Exactly solvable pieces for the spin-1/2 Heisenberg model on the Cairo pentagonal lattice with the diagonals of its pentagons, J = (1, 1, 1, 1, 1)

Spins 1/2 sit on the infinite Cairo pentagonal lattice with the diagonals of its pentagons. Its 2D cell has six sites (A1, A2, B1 to B4), and B3(0,1) is B3 shifted by (0,1) cells. Each cell's 30 bonds form five symmetry classes:
class 1, J₁ = 1: A1–B1, A1–B2, A1–B3(0,1), A1–B4(1,0), A2–B1(−1,0), A2–B2, A2–B3, A2–B4(0,−1) (making a connected net)
class 2, J₂ = 1: B1–B3, B2–B4 (making dimers)
class 3, J₃ = 1: A1–A2, A1–A2(1,0), A1–A2(0,1), A1–A2(1,1) (diagonals, making a connected net)
class 4, J₄ = 1: B1–B2, B1–B2(1,0), B1–B4(1,0), B1–B4(1,−1), B2–B3, B2–B3(0,1), B3–B4(0,−1), B3–B4(1,−1) (diagonals, making a connected net)
class 5, J₅ = 1: A1–B1(0,1), A1–B2(1,0), A1–B3, A1–B4, A2–B1, A2–B2(0,−1), A2–B3(−1,0), A2–B4 (diagonals, making a connected net)
H = Σ J Sᵢ·Sⱼ counts each bond once, with ħ = 1. Bound the ground-state energy per site, e.

Decimal bounds are rounded outwards (lower ones down, upper ones up). Gaps and percentages come from the printed numbers.

Let cₖ be the mean of ⟨S·S⟩ over class k. The classes have 4/3, 1/3, 2/3, 4/3 and 4/3 bonds per site, so e = (4/3)c₁ + (1/3)c₂ + (2/3)c₃ + (4/3)c₄ + (4/3)c₅. An operator inequality on a small piece, averaged over its symmetry copies, constrains c₁, c₂, c₃, c₄ and c₅ in any state. Minimizing e under such constraints gives a lower bound. A piece's sites are numbered as listed, and a sum of spins shares its letter with its quantum number.

Single bonds allow −3/4 ≤ c₁, c₂, c₃, c₄, c₅ ≤ 1/4, so e ≥ −15/4, with the optimum c = (−3/4, −3/4, −3/4, −3/4, −3/4).

Stars.
(a) On the nine-arm star {B1, A1, A2, B2, B3, A1(0,−1), A2(1,0), B2(1,0), B4(1,0), B4(1,−1)}, K = S₂+…+S₁₀ and T = S₁+K give S₁·K = (1/2)T(T+1) − (1/2)K(K+1) − 3/8, with minimum −11/4 at (K, T) = (9/2, 4) (next −9/4 at (7/2, 3), then −7/4 at (5/2, 2)). Its bonds 1–2, 1–7 (class 1), 1–5 (class 2), 1–4, 1–8, 1–9, 1–10 (class 4) and 1–3, 1–6 (class 5) give 2c₁ + c₂ + 4c₄ + 2c₅ ≥ −11/4, which the last optimum's −27/4 violates.
(b) On the twelve-arm star {A1, A2, B1, B2, B3, B4, A2(1,0), A2(0,1), B1(0,1), B2(1,0), B3(0,1), B4(1,0), A2(1,1)}, K = S₂+…+S₁₃ and T = S₁+K give S₁·K = (1/2)T(T+1) − (1/2)K(K+1) − 3/8, with minimum −7/2 at (K, T) = (6, 11/2) (next −3 at (5, 9/2), then −5/2 at (4, 7/2)). Its four class-1, four class-3 and four class-5 bonds give 4c₁ + 4c₃ + 4c₅ ≥ −7/2, which the last optimum's −9 violates.
By (a) and (b), e = (1/3)(2c₁ + c₂ + 4c₄ + 2c₅) + (1/6)(4c₁ + 4c₃ + 4c₅) ≥ −11/12 − 7/12 = −3/2, now at c = (−1/4, −1/4, −1/4, −5/16, −3/8).

Simplices.
(c) On the triangle {A1, A2, B4}, T = S₁+S₂+S₃ gives S₁·S₂ + S₁·S₃ + S₂·S₃ = (1/2)T(T+1) − 9/8, with minimum −3/4 at T = 1/2 (next 3/4 at 3/2). Its bonds 1–2 (class 3) and 1–3, 2–3 (class 5) give c₃ + 2c₅ ≥ −3/4, which the last optimum's −1 violates.
(d) On the 5-site simplex {A1, A2, B1, B2, B3}, T = S₁+…+S₅ gives (the sum of all pairs' products among S₁, S₂, S₃, S₄, S₅) = (1/2)T(T+1) − 15/8, with minimum −3/2 at T = 1/2 (next 0 at 3/2, then 5/2 at 5/2). Its bonds 1–3, 1–4, 2–4, 2–5 (class 1), 3–5 (class 2), 1–2 (class 3), 3–4, 4–5 (class 4) and 1–5, 2–3 (class 5) give 4c₁ + c₂ + c₃ + 2c₄ + 2c₅ ≥ −3/2, which the last optimum's −23/8 violates.
The new optimum also rests on a piece of an earlier kind.
(e) On the four-arm star {B1, B2, B2(1,0), B4(1,0), B4(1,−1)}, K = S₂+S₃+S₄+S₅ and T = S₁+K give S₁·K = (1/2)T(T+1) − (1/2)K(K+1) − 3/8, with minimum −3/2 at (K, T) = (2, 3/2) (next −1 at (1, 1/2), then 0 at (0, 1/2)). Its four bonds of class 4 give 4c₄ ≥ −3/2, which the last optimum's −5/4 satisfies.
By (e), (c) and (d), e = (1/6)(4c₄) + (1/3)(c₃ + 2c₅) + (1/3)(4c₁ + c₂ + c₃ + 2c₄ + 2c₅) ≥ −1/4 − 1/4 − 1/2 = −1, now at c = (−1/16, 1/4, −1/4, −3/8, −1/4).

Complete multipartite pieces gain nothing, as c = (−1/16, 1/4, −1/4, −3/8, −1/4) still satisfies all 75 inequalities kept for these pieces, which aren't listed here.

Pieces with weighted inner bonds.
(f) On the 6-site piece {A1, B1, A2, A2(1,0), B2(1,0), B4(1,0)}, K = S₁+S₂, L = S₄+S₅+S₆, M = S₃+L and T = K+M give 3K·M + 2(S₄·S₅ + S₄·S₆ + S₅·S₆) + 6S₁·S₂ = (3/2)T(T+1) − (3/2)M(M+1) + L(L+1) + (3/2)K(K+1) − 27/4, with minimum −6 at (K, L, M, T) = (0, 1/2, 0, 0), (0, 1/2, 1, 1), (1, 1/2, 1, 0) and (1, 3/2, 2, 1) (next −3). Its four class-1, one class-2, two class-3, two class-4 and three class-5 bonds, counted with their weights, give 14c₁ + 2c₂ + 6c₃ + 6c₄ + 8c₅ ≥ −6, which the last optimum's −49/8 violates.
(g) On the 6-site piece {B1, B2(1,0), B4(1,0), B3, B2, B4(1,−1)}, K = S₂+S₃, L = S₅+S₆, M = S₄+L, N = K+M and T = S₁+N give 6S₁·N + 2S₄·L + 3S₂·S₃ = 3T(T+1) − 3N(N+1) + M(M+1) − L(L+1) + (3/2)K(K+1) − 21/4, with minimum −35/4 at (K, L, M, N, T) = (0, 1, 1/2, 1/2, 0), (0, 1, 3/2, 3/2, 1), (1, 1, 1/2, 3/2, 1) and (1, 1, 3/2, 5/2, 2) (next −27/4 at (0, 0, 1/2, 1/2, 0) and (1, 0, 1/2, 3/2, 1)). Its bonds 1–4, 2–3 (class 2) and 1–2, 1–3, 1–5, 1–6, 4–5, 4–6 (class 4), counted with their weights, give 9c₂ + 28c₄ ≥ −35/4, which the last optimum's −33/4 satisfies.
(h) On the three-triangle windmill {B1, A2, B2, A1(0,−1), B4(1,−1), B2(1,0), B4(1,0)}, K = S₂+S₃, L = S₄+S₅, M = S₆+S₇, N = K+L+M and T = S₁+N give 2S₁·N + S₆·S₇ + S₄·S₅ + S₂·S₃ = T(T+1) − N(N+1) + (1/2)M(M+1) + (1/2)L(L+1) + (1/2)K(K+1) − 3, with minimum −13/4 at (K, L, M, N, T) = (0, 0, 1, 1, 1/2), (0, 1, 1, 2, 3/2) and (1, 1, 1, 3, 5/2) (next −9/4), up to swapping like groups of sites. Its bonds 2–3, 4–5 (class 1), 6–7 (class 2), 1–3, 1–5, 1–6, 1–7 (class 4) and 1–2, 1–4 (class 5), counted with their weights, give 2c₁ + c₂ + 8c₄ + 4c₅ ≥ −13/4, which the last optimum's −31/8 violates.
(i) On the four-triangle windmill {A1, A2, B4, B3, A2(1,0), A2(0,1), B1(0,1), B2(1,0), A2(1,1)}, K = S₂+S₃, L = S₄+S₅, M = S₆+S₇, N = S₈+S₉, P = K+L+M+N and T = S₁+P give 2S₁·P + S₈·S₉ + S₆·S₇ + S₄·S₅ + S₂·S₃ = T(T+1) − P(P+1) + (1/2)N(N+1) + (1/2)M(M+1) + (1/2)L(L+1) + (1/2)K(K+1) − 15/4, with minimum −4 at (K, L, M, N, P, T) = (0, 0, 0, 1, 1, 1/2), (0, 0, 1, 1, 2, 3/2), (0, 1, 1, 1, 3, 5/2) and (1, 1, 1, 1, 4, 7/2) (next −3), up to swapping like groups of sites. Its four class-3 and eight class-5 bonds, counted with their weights, give 8c₃ + 12c₅ ≥ −4, which the last optimum's −5 violates.
By (d), (f), (g), (h) and (i), e = (50/517)(4c₁ + c₂ + c₃ + 2c₄ + 2c₅) + (86/1551)(14c₁ + 2c₂ + 6c₃ + 6c₄ + 8c₅) + (7/1551)(9c₂ + 28c₄) + (4/47)(2c₁ + c₂ + 8c₄ + 4c₅) + (46/1551)(8c₃ + 12c₅) ≥ −75/517 − 172/517 − 245/6204 − 13/47 − 184/1551 = −1887/2068, now at c = (−183/2068, 189/2068, −701/2068, −707/2068, −111/1034).

Trial states give upper bounds.
Point the spins in a plane, with A1 at 0°, A2 at 135°, B1 at 210°, B2 at 345°, B3 at 150°, B4 at 285°, and turn them by 90° and 0° per cell along the two axes. Then c₁ = (1/8)cos 15° + (1/8)cos 150°, c₂ = (1/4)cos 60°, c₃ = (1/4)cos 135°, c₄ = (1/8)cos 135° + (1/8)cos 165° and c₅ = (1/8)cos 75° + (1/8)cos 150°, so e ≤ −0.4395.
Put A2, B2 and B4 down and A1, B1 and B3 up in every cell. Then 4 of 8, 0 of 2, 4 of 4, 8 of 8 and 4 of 8 bonds are antiparallel, so c = (0, 1/4, −1/4, −1/4, 0) and e ≤ −5/12 < −0.4166.
On each antiparallel bond of class 3, 4 or 5, with i up and j down, now apply exp(−2iθ SˣᵢSʸⱼ), and write s = sin θ, u = cos θ. These gates commute, and a partner of spin S shortens a site's mean spin by u^(2S). Summing 2S over a site's partners gives m = 6 (A1, A2) and 5 (B1, B2, B3, B4). With g = uᵐ⁻¹, a gated bond's ⟨S·S⟩ is multiplied by gᵢgⱼ + s(gᵢ + gⱼ), and any other's by u^(2S) for each partner that its ends don't share:
  c₁ = (1/8)u⁷ − (1/8)u¹¹
  c₂ = (1/4)u⁶
  c₃ = −(1/4)u¹⁰ − (1/2)su⁵
  c₄ = −(1/4)u⁸ − (1/2)su⁴
  c₅ = −(1/8)su⁴ − (1/8)su⁵
At s = 0.24, c ≈ (0.01136, 0.20924, −0.28929, −0.30376, −0.05251) and e ≤ −0.5829.
Or isolate the 6-site piece {A1, A2, B2, B4, B1, B3}, repeated in every cell. Rotation-averaged ground states make all other bonds vanish. On {A1, A2, B2, B4, B1, B3}, K = S₅+S₆, L = S₄+K and T = S₁+S₂+S₃+L give S₁·S₂ + S₁·S₃ + S₁·L + S₂·S₃ + S₂·L + S₃·L + S₅·S₆ = (1/2)T(T+1) − (1/2)L(L+1) + (1/2)K(K+1) − 15/8, with minimum −11/4 at (K, L, T) = (1, 3/2, 0). So e ≤ (−11/4)/6 = −11/24 < −0.4583.

Each row keeps the pieces above it, except in the last column. Gaps run from the exact fractions above to the −0.5829 of the gated state, relative to its magnitude.
pieces added | inequalities kept for these pieces (the strongest for each left side) | e ≥ | gap | e ≥ from these and single bonds
single bonds | 10 | −3.7500 | 543% | −3.7500
stars | 57 | −1.5000 | 157% | −1.5000
simplices | 11 | −1.0000 | 72% | −1.0834
complete multipartite pieces | 75 | −1.0000 | 72% | −1.3167
pieces with weighted inner bonds | 1440 | −0.9125 | 57% | −0.9167
The last column also rests on:
  c₂ + 2c₄ ≥ −3/4, from equal weights on the triangle {B1, B2, B3}
  4c₄ ≥ −2, from equal weights on the square {B1, B3, B2, B4(1,−1)} (opposite corners first)
  2c₁ + 4c₃ + 2c₅ ≥ −2, from equal weights on the square pyramid {B1, A1, A1(0,−1), A2, A2(1,0)}
  3c₁ + c₂ + c₃ + c₄ + 3c₅ ≥ −7/4, from equal weights on the triangular bipyramid {A1, A2, B2, B1, B4}
  10c₁ + 6c₂ + 2c₃ + 12c₄ + 6c₅ ≥ −6, from weights 6 (1–2), 3 (1–3, 1–4, 1–5, 1–6, 2–3, 2–4, 2–5, 2–6) and 2 (4–5, 4–6, 5–6) on the 6-site piece {B1, B3, B4(1,−1), A1, A2, B2}
  for simplices, e = (1/3)(−c₂) + (1/3)(c₂ + 2c₄) + (1/3)(c₃ + 2c₅) + (1/3)(4c₁ + c₂ + c₃ + 2c₄ + 2c₅) ≥ −1/12 − 1/4 − 1/4 − 1/2 = −13/12
  for complete multipartite pieces, e = (1/15)(−c₂) + (7/30)(4c₄) + (1/15)(2c₁ + 4c₃ + 2c₅) + (2/5)(3c₁ + c₂ + c₃ + c₄ + 3c₅) ≥ −1/60 − 7/15 − 2/15 − 7/10 = −79/60
  for pieces with weighted inner bonds, e = (4/57)(14c₁ + 2c₂ + 6c₃ + 6c₄ + 8c₅) + (1/57)(10c₁ + 6c₂ + 2c₃ + 12c₄ + 6c₅) + (5/57)(2c₁ + c₂ + 8c₄ + 4c₅) + (1/38)(8c₃ + 12c₅) ≥ −8/19 − 2/19 − 65/228 − 2/19 = −11/12
Of the inequalities kept in all rows together, 1569 aren't printed above, as no bound in the table needs them.

So −0.9125 ≤ e ≤ −0.5829. The gated state leaves slack 0.7529 in (d), 2.5991 in (f), 2.1279 in (g), 0.8418 in (h) and 1.0556 in (i). Multiplied by 50/517, 86/1551, 7/1551, 4/47 and 46/1551, that is 22%, 44%, 3%, 22% and 9% of the gap of 0.3296. With e ≤ −0.5829, single bonds and the lettered inequalities force −0.376 ≤ c₁ ≤ 0.213; c₄ ≥ −0.375; c₅ ≥ −0.500.